Three qubits on a triangle with XX coupling, and one mode with transverse coupling

With Pauli matrices X, Y, Z and an untruncated oscillator a, in units of a's quantum,
H = 0.5(Z₁ + Z₂) + Z₃ − 0.25(X₁X₂ + X₁X₃ + X₂X₃) + a†a + 0.6(X₁ + X₂ + X₃)(a + a†).
Bound the ground energy E from below, by sums of squares and by constraints on the ground state's moments.

Bounds are rounded outwards (lower ones down, upper ones up). Gaps and percentages come from the printed numbers, unless stated otherwise.

H is real and commutes with Z₁Z₂Z₃(−1)^(a†a) and the relabelling (2 → 1, 1 → 2). A Ritz state with up to 20 quanta gives E ≤ −4.28355, which is S ≈ 2.20 below the uncoupled level at −2.086. Dropping the square A†A with A = 0.6(X₁ + X₂ + X₃) + a leaves −1.08 + 0.5(Z₁ + Z₂) + Z₃ − 0.97(X₁X₂ + X₁X₃ + X₂X₃), so E ≥ −4.4545, a gap of 0.078 S.

Any other squares A†A may be dropped too, if what remains acts on the qubits alone. Letting A combine a, a† and qubit operators of the same symmetry gives −4.3067, closing 86% of that gap. Further terms in A, the best pair first, with the runners-up in brackets:
X₁X₂a and X₁X₂a†: −4.2888, 97% closed (in their place, the pair with Z₁Z₂a would reach about −4.2974 and that with Y₁Y₂a −4.2990).

Pruned and rounded, such a certificate is H = R + Σ Qᵢⱼvᵢ†vⱼ, with Q positive semidefinite and given by its lower triangle:
v = (X₁ + X₂, i(Y₁ + Y₂), X₃, iY₃, X₁Z₂ + Z₁X₂, X₁Z₃ + X₂Z₃, Y₁Y₂X₃, a, a†),
Q = [0.362; −0.077, 0.128; 0.367, −0.181, 0.472; −0.127, 0.21, −0.301, 0.35; 0.007, −0.12, 0.117, −0.198, 0.127; 0.004, −0.073, 0.072, −0.121, 0.077, 0.048; 0.003, −0.046, 0.045, −0.076, 0.049, 0.03, 0.02; 0.58, −0.058, 0.53, −0.096, −0.058, −0.035, −0.022, 0.972; 0.02, −0.058, 0.07, −0.096, 0.058, 0.035, 0.022, 0, 0.028].
Expanding reproduces H's terms with oscillators, here up to adjoints and relabelling:
X₁a: 0.58 + 0.02 = 0.6
X₃a: 0.53 + 0.07 = 0.6
a†a: 0.972 + 0.028 = 1
iY₁a: 0.058 − 0.058 = 0
iY₃a: 0.096 − 0.096 = 0
X₁Z₂a: −0.058 + 0.058 = 0
X₁Z₃a: −0.035 + 0.035 = 0
Y₁Y₂X₃a: −0.022 + 0.022 = 0
What remains is R = −2.2 + 0.332(Z₁ + Z₂) + 0.382Z₃ − 0.59X₁X₂ − 0.6Y₁Y₂ − 0.48Z₁Z₂ − 0.742(X₁X₃ + X₂X₃) − 0.42(Y₁Y₃ + Y₂Y₃) − 0.3(Z₁Z₃ + Z₂Z₃) − 0.016X₁X₂Z₃ − 0.332(X₁Z₂X₃ + Z₁X₂X₃) − 0.152Y₁Y₂Z₃ + 0.06(Y₁Z₂Y₃ + Z₁Y₂Y₃), whose lowest eigenvalue gives E ≥ −4.333. This short version closes 71% of the first gap.

Allowing every A that is linear in the oscillator is the same as minimizing ⟨H⟩ over moments of degree 2 with all ⟨A†A⟩ ≥ 0, and gives −4.2853. An eigenstate also has ⟨[H, O]⟩ = 0, which that optimum violates. Of the most violated cases, these four gain most, with shares from unrounded bounds:
[H, X₁X₃a²] = −1.2(X₁a + X₃a) − 1.2X₁X₂X₃a − 2X₁X₃a² + 2iX₁Y₃a² + iY₁X₃a² has the mean −0.022. Imposed alone, it closes 1.1% of what is left.
[H, X₁X₂a²] = −1.2(X₁a + X₂a) − 1.2X₁X₂X₃a − 2X₁X₂a² + i(X₁Y₂a² + Y₁X₂a²) has the mean −0.014. Imposed alone, it closes under 1% of what is left.
[H, X₁X₂X₃a] = −0.6(X₁X₂ + X₁X₃ + X₂X₃) − X₁X₂X₃a + 2iX₁X₂Y₃a + i(X₁Y₂X₃a + Y₁X₂X₃a) has the mean −0.0036. Imposed alone, it closes under 1% of what is left.
[H, X₁a] = −0.6 − 0.6(X₁X₂ + X₁X₃) − X₁a + iY₁a has the mean 0.0025. Imposed alone, it closes under 1% of what is left.
A ground state has ⟨O†[H, O]⟩ ≥ 0 as well, since O cannot lower its energy. One case limits the fourth moment:
O = a²: ⟨1.2(X₁a†²a + X₂a†²a + X₃a†²a) + 2a†²a²⟩ ≤ 0.

In the table O runs over the products whose commutator fits the degree, and ⟨Oᵢ†[H, Oⱼ]⟩ is a positive matrix. A row keeps the bound from a subset of its constraints if that came out higher.
constraints | moments | lower bound | gap/S | time
degree 2: squares | 67 | −4.2853 | 8.0e-4 | 20 ms
and [H, O] | 67 | −4.28425 | 3.2e-4 | 20 ms
and O†[H, O] | 67 | −4.28411* | 2.5e-4 | 0.1 s
degree 4: squares alone | 161 | −4.2853 | 8.0e-4 | 0.1 s
and O†[H, O] for O = a² | 161 | −4.2850 | 6.6e-4 | 0.1 s
and [H, O] | 161 | −4.28387 | 1.5e-4 | 0.1 s
and O†[H, O] | 161 | −4.28387* | 1.5e-4 | 4 s
*Proved, but the solver was too inaccurate to tell whether these constraints give more.
Squares of degree 4 alone gain nothing, as their quartic terms cannot cancel. The solver's residuals are bounded with the ground state's ‖aᵏψ‖ ≤ 1.8ᵏ, which follows from taking those powers for O. Maximizing ⟨H⟩ under the last row's constraints gives E ≤ −4.2794 with no trial state.

With ⟨H⟩ held below the Ritz bound, the sixth row encloses these moments of the equal mixture of ground states:
moment | first row's optimum (uncertified) | proved
⟨Z₁⟩ | −0.209 | [−0.208, −0.204]
⟨Z₃⟩ | −0.380 | [−0.380, −0.378]
⟨X₁X₂⟩ | 0.955 | [0.954, 0.956]
⟨X₁X₃⟩ | 0.902 | [0.900, 0.903]
⟨X₁a⟩ | −1.689 | [−1.692, −1.686]
⟨X₃a⟩ | −1.604 | [−1.607, −1.601]
⟨a²⟩ | 2.989 | [2.984, 2.994]
⟨a†a⟩ | 2.971 | [2.96, 2.98]